Where Temple's bound loses for ¹A₁, ³B₂ and ¹B₂ in B₃¹³⁺ (isosceles triangle with apex angle 120°, R = 0.6 bohr)

Two electrons move in the continuum around fixed nuclei: B(1) and B(3) are each a distance R from B(2), at an angle of 120°, where R = 0.6. In atomic units Ĥ = h₁ + h₂ + 1/r₁₂, with h = −∇²/2 − 5/r_B(1) − 5/r_B(2) − 5/r_B(3). Energies omit the nuclear repulsion, 2·25/0.6 + 25/1.0392 ≈ 107.390. The point group is C2v, with B(1) at (0, 0.52, −0.10), B(2) at (0, 0, 0.20) and B(3) at (0, −0.52, −0.10). In each of the sectors ¹A₁ (totally symmetric), ³B₂ (transforming like y) and ¹B₂, the levels are E₀ ≤ E₁ ≤ …, with each multiplet counted once. How is a trial function's residual spread over kinetic energy, and what does weighting it gain?

Bounds are rounded outwards (lower ones and ρ down, upper ones up), and gaps and percentages come from the printed numbers. Gaps, w and w·m are rounded up, and shares of ‖r‖² down.

Certified lower bounds on the levels of h include −30.381 (1a₁), −25.326 (1b₂), −22.413 (2a₁) and −12.493 (2b₂). Their sums bound the levels of Ĥ, as the repulsion is positive. Bazley's projection, 1/r₁₂ ≥ (Q r₁₂ Q)⁻¹ with Q spanned by the pairs of 40 orbitals, restores part of it:

sector | some low configurations without repulsion | Bazley's E₀ ≥ | Bazley's E₁ ≥
¹A₁ | (1a₁)² −60.762, 1a₁ 2a₁ −52.794, (1b₂)² −50.652 | −58.354 | −50.565
³B₂ | 1a₁ 1b₂ −55.707, 1b₂ 2a₁ −47.739, 1a₁ 2b₂ −42.874 | −54.282 | −46.492
¹B₂ | 1a₁ 1b₂ −55.707, 1b₂ 2a₁ −47.739, 1a₁ 2b₂ −42.874 | −53.542 | −45.309

For a normalized ψ of K symmetrized correlated Gaussians, λ = ⟨Ĥ⟩ is an upper bound and r = (Ĥ − λ)ψ is the residual. If λ < ρ ≤ E₁, then (Ĥ − E₀)(Ĥ − ρ) ≥ 0, which gives Temple's E₀ ≥ λ − ‖r‖²/(ρ − λ). Even with half its kinetic energy, h is certified to stay above −45. So with T the electrons' kinetic energy and any s > 0, Ĥ + c ≥ (T + s)/2 for c = 90 + s/2. Dividing the product by Ĥ + c discounts the residual's short wavelengths, and gives the weighted bound E₀ ≥ λ − μ(ρ + c)/(ρ − λ) for a certified μ ≥ 2⟨r|(T + s)⁻¹|r⟩. Both norms are rounded up far enough to cover the rounding of λ.

Both norms come from m(t) = ⟨r|exp(−tT)|r⟩, in which kinetic energies above about 1/t are damped: ‖r‖² = m(0), and μ must be at least 2∫exp(−st)m(t)dt over t > 0. That integrand is convex, so trapezoids overestimate it, and any μ ≥ Σ w·m will do. The weight w is exp(−st) times the lengths of the intervals beside t, with 2/s for the unbounded one. Each sector's first table has m for several bases, and that sum for the largest, all rounded up. Its second compares some smaller bases' gaps with their error, estimated by the height δ of their λ above the best one.

¹A₁ has ρ = −50.57, s = 20 and c = 100:

t | m, K = 16 | m, K = 64 | m, K = 256 | w | w·m
0 | 115 | 25.3 | 3.55 | 2.00×10⁻⁷ | 7.10×10⁻⁷
2×10⁻⁷ | not computed | not computed | 0.358 | 1.00×10⁻⁶ | 3.58×10⁻⁷
1×10⁻⁶ | not computed | not computed | 0.103 | 4.80×10⁻⁶ | 4.95×10⁻⁷
5×10⁻⁶ | not computed | 4.78 | 0.0365 | 1.90×10⁻⁵ | 6.94×10⁻⁷
2×10⁻⁵ | not computed | 1.73 | 0.0151 | 9.50×10⁻⁵ | 1.44×10⁻⁶
0.0001 | 27.6 | 0.478 | 0.00521 | 0.000480 | 2.51×10⁻⁶
0.0005 | 9.54 | 0.132 | 0.00178 | 0.00189 | 3.37×10⁻⁶
0.002 | 2.90 | 0.0432 | 0.000618 | 0.00913 | 5.65×10⁻⁶
0.01 | 0.541 | 0.00881 | 0.000118 | 0.0393 | 4.64×10⁻⁶
0.05 | 0.0558 | 0.000880 | 9.95×10⁻⁶ | 0.0516 | 5.14×10⁻⁷

The sum is at most 2.04×10⁻⁵. With μ = 2.04×10⁻⁵ and λ = −58.187950 the gap is 2.04×10⁻⁵·49.43/7.617950 ≤ 0.000133, against Temple's 3.55/7.617950 ≤ 0.467. So E₀ ∈ [−58.188083, −58.187950].

K | λ | δ | ‖r‖² | μ | Temple gap/δ | weighted gap/δ
1 | −54.594 | 3.59 | 345 | 4.84 | 24 | 17
2 | −56.489 | 1.70 | 343 | 2.64 | 34 | 13
4 | −57.571 | 0.617 | 278 | 1.03 | 64 | 12
8 | −57.997 | 0.191 | 222 | 0.401 | 156 | 14
16 | −58.148 | 0.0400 | 115 | 0.0936 | 379 | 15

³B₂ has ρ = −46.5, s = 20 and c = 100:

t | m, K = 16 | m, K = 64 | m, K = 256 | w | w·m
0 | 113 | 20.1 | 3.68 | 2.00×10⁻⁷ | 7.36×10⁻⁷
2×10⁻⁷ | not computed | not computed | 0.307 | 1.00×10⁻⁶ | 3.07×10⁻⁷
1×10⁻⁶ | not computed | not computed | 0.0810 | 4.80×10⁻⁶ | 3.89×10⁻⁷
5×10⁻⁶ | not computed | 2.41 | 0.0266 | 1.90×10⁻⁵ | 5.06×10⁻⁷
2×10⁻⁵ | 51.2 | 0.984 | 0.0121 | 9.50×10⁻⁵ | 1.15×10⁻⁶
0.0001 | 20.5 | 0.307 | 0.00482 | 0.000480 | 2.32×10⁻⁶
0.0005 | 5.98 | 0.0839 | 0.00164 | 0.00189 | 3.10×10⁻⁶
0.002 | 2.05 | 0.0284 | 0.000498 | 0.00913 | 4.55×10⁻⁶
0.01 | 0.421 | 0.00535 | 7.47×10⁻⁵ | 0.0393 | 2.94×10⁻⁶
0.05 | 0.0374 | 0.000486 | 5.71×10⁻⁶ | 0.0516 | 2.95×10⁻⁷

The sum is at most 1.63×10⁻⁵. With μ = 1.63×10⁻⁵ and λ = −54.246506 the gap is 1.63×10⁻⁵·53.5/7.746506 ≤ 0.000113, against Temple's 3.68/7.746506 ≤ 0.476. So E₀ ∈ [−54.246619, −54.246506].

K | λ | δ | ‖r‖² | μ | Temple gap/δ | weighted gap/δ
4 | −53.574 | 0.673 | 324 | 1.27 | 68 | 14
8 | −54.075 | 0.172 | 180 | 0.336 | 138 | 14
16 | −54.216 | 0.0305 | 113 | 0.0656 | 480 | 15
32 | −54.2426 | 0.00391 | 54.4 | 0.00978 | 1797 | 17
64 | −54.24611 | 0.000396 | 20.1 | 0.00105 | 6553 | 18

¹B₂ has ρ = −45.31, s = 20 and c = 100:

t | m, K = 16 | m, K = 64 | m, K = 256 | w | w·m
0 | 129 | 21.5 | 4.41 | 2.00×10⁻⁷ | 8.82×10⁻⁷
2×10⁻⁷ | not computed | not computed | 0.432 | 1.00×10⁻⁶ | 4.32×10⁻⁷
1×10⁻⁶ | not computed | not computed | 0.111 | 4.80×10⁻⁶ | 5.33×10⁻⁷
5×10⁻⁶ | not computed | 2.82 | 0.0381 | 1.90×10⁻⁵ | 7.24×10⁻⁷
2×10⁻⁵ | 64.4 | 1.10 | 0.0157 | 9.50×10⁻⁵ | 1.50×10⁻⁶
0.0001 | 27.0 | 0.378 | 0.00567 | 0.000480 | 2.73×10⁻⁶
0.0005 | 7.72 | 0.121 | 0.00208 | 0.00189 | 3.94×10⁻⁶
0.002 | 2.51 | 0.0451 | 0.000729 | 0.00913 | 6.66×10⁻⁶
0.01 | 0.490 | 0.00849 | 0.000131 | 0.0393 | 5.15×10⁻⁶
0.05 | 0.0448 | 0.000607 | 9.81×10⁻⁶ | 0.0516 | 5.07×10⁻⁷

The sum is at most 2.31×10⁻⁵. With μ = 2.31×10⁻⁵ and λ = −53.412095 the gap is 2.31×10⁻⁵·54.69/8.102095 ≤ 0.000156, against Temple's 4.41/8.102095 ≤ 0.545. So E₀ ∈ [−53.412251, −53.412095].

K | λ | δ | ‖r‖² | μ | Temple gap/δ | weighted gap/δ
4 | −52.779 | 0.633 | 339 | 1.25 | 72 | 14
8 | −53.251 | 0.161 | 233 | 0.334 | 182 | 14
16 | −53.375 | 0.0371 | 129 | 0.0809 | 431 | 15
32 | −53.4073 | 0.00480 | 54.7 | 0.0118 | 1407 | 17
64 | −53.41153 | 0.000565 | 21.5 | 0.00146 | 4697 | 17

At most 2.72 m(t) of ‖r‖² can lie at kinetic energies T < 1/t, so the rest lies higher. That share is shown for the largest basis, using a lower bound on its ‖r‖². The table also gives the factors by which the error and the two norms fall as K grows, and the enclosure's width relative to the ionization energy (the ion's ground energy, from a separate trial function, less this level's upper bound: −30.367 + 58.187 = 27.820 for ¹A₁, −30.367 + 54.246 = 23.879 for ³B₂, −30.367 + 53.412 = 23.045 for ¹B₂).

sector | share of ‖r‖² | K | δ falls by | μ by | ‖r‖² by | width | seconds for the largest basis
¹A₁ | 1 − 2.72·0.358/3.53 ≥ 72% at T > 5000000 | 4 → 16 | 15 | 11 | 2.4 | 0.00048% | 86
³B₂ | 1 − 2.72·0.307/3.67 ≥ 77% at T > 5000000 | 16 → 64 | 77 | 62 | 5.6 | 0.00047% | 83
¹B₂ | 1 − 2.72·0.432/4.40 ≥ 73% at T > 5000000 | 16 → 64 | 66 | 55 | 6.0 | 0.00068% | 86